Delsarte–Yudin bounds for 50 pure states on ℂP⁷ with the long-range repulsion −r

N = 50 pure states of a system with 8 levels act as classical particles. Unit vectors x and y have the distance r = √(1 − |⟨x,y⟩|²). The energy E sums −r over all 1225 pairs, and E₀ is its minimum.

Bounds are rounded outwards (lower ones down, upper ones up). Gaps come from the printed bounds.

With t = |⟨x,y⟩|², a pair has f(t) = −(1 − t)^(1/2). The zonal polynomials of ℂP⁷ are P₁ = (8t − 1)/7, P₂ = (45t² − 18t + 1)/28, P₃ = (220t³ − 165t² + 30t − 1)/84, P₄ = (1001t⁴ − 1144t³ + 396t² − 44t + 1)/210, … By the addition theorem, each structure factor S_k = 1 + (1/25) Σ_pairs P_k(t) is a sum of squares. For h = Σ c_k P_k,
E = 1250 c₀ − 25 h(1) + Σ_pairs (f − h) + 25 Σ_(k≥1) c_k S_k,
so E₀ ≥ 1250 c₀ − 25 h(1) if h ≤ f and c₁, c₂, … ≥ 0.

Where should h touch f? The uniform moments are ⟨t^j⟩ = 1/8, 1/36, … If S₁ to S_m vanished, a particle's 49 partners would have Σ t^j = 50⟨t^j⟩ − 1 = 21/4, 7/18, … up to j = m. Rule m, the Gauss or Radau quadrature for these sums, puts w partners at each root t of a polynomial. As f's derivatives are nonnegative, its Hermite interpolant there is an h ≤ f. Each has c_k ≥ 0, and proves E₀ ≥ 25 Σ w f. The last column is the rule's own 1 + Σ w P_(m+1)(t), which no real configuration can make negative. All entries are calculated from the unrounded t and w.
m | polynomial | t (w) | f(t) | lower bound | S_(m+1)
1 | 28t − 3 | 3/28 (49) | −0.9449 | −1157.5162 | 0.28
At m = 2 the rule needs w = −22 at t = 0. Rule 1 has S₃ = 1.3, S₄ = 0.90, S₅ = 1.0, S₆ = 1.0, S₇ = 0.99, and nothing negative up to k = 12, so by duality those degrees add nothing.

The tangent at t = 0.1 is, to 7 decimals,
h = −0.9486833 + 0.5270463(t − 0.1)
= −1.0013879 + 0.5270463t
= −0.9355071 + 0.4611655 P₁.
Here f − h = (t − 0.1)² f⁽²⁾(ξ)/2 ≥ 0, h(1) = −0.4743416 and E₀ ≥ −1157.526.

The best of 1000 numerical descents has, numerically, 50 inequivalent sites, with t from 0.028 to 0.168. Its verified energy gives −1157.5162 ≤ E₀ ≤ −1157.4328. Random positions average −1143.33, so the correlation energy (the amount that the upper bound saves) is 14.10. Relative to the correlation energy, the gap is 0.59% at degree 1.

Of the remaining gap of 0.0834, Σ (f − h) supplies 99.5% (all shares are uncertified, and from unrounded values). Here the trial's pairs are assigned to the relaxed optimum's nearest shell in t:
r | partners, relaxed | partners, trial | share of gap
0.945 | 49.0 | 49 | 99.5%
The S_k supply 0.5%. Forbidding P_k at degree 1 adds the last column to the relative gap. A 0 means zero within the solvers' tolerance.
k | c_k | relaxed S_k | trial S_k | share of gap | loss
1 | 0.463 | 0 | 3.5×10⁻⁵ | 0.5% | 479%

No slack term can exceed the gap, so a ground state has every r ≥ 0.54 (by interval bounds on the last f − h; the trial's least is 0.912) and S₁ ≤ 0.0834/(25c₁) ≤ 0.0073.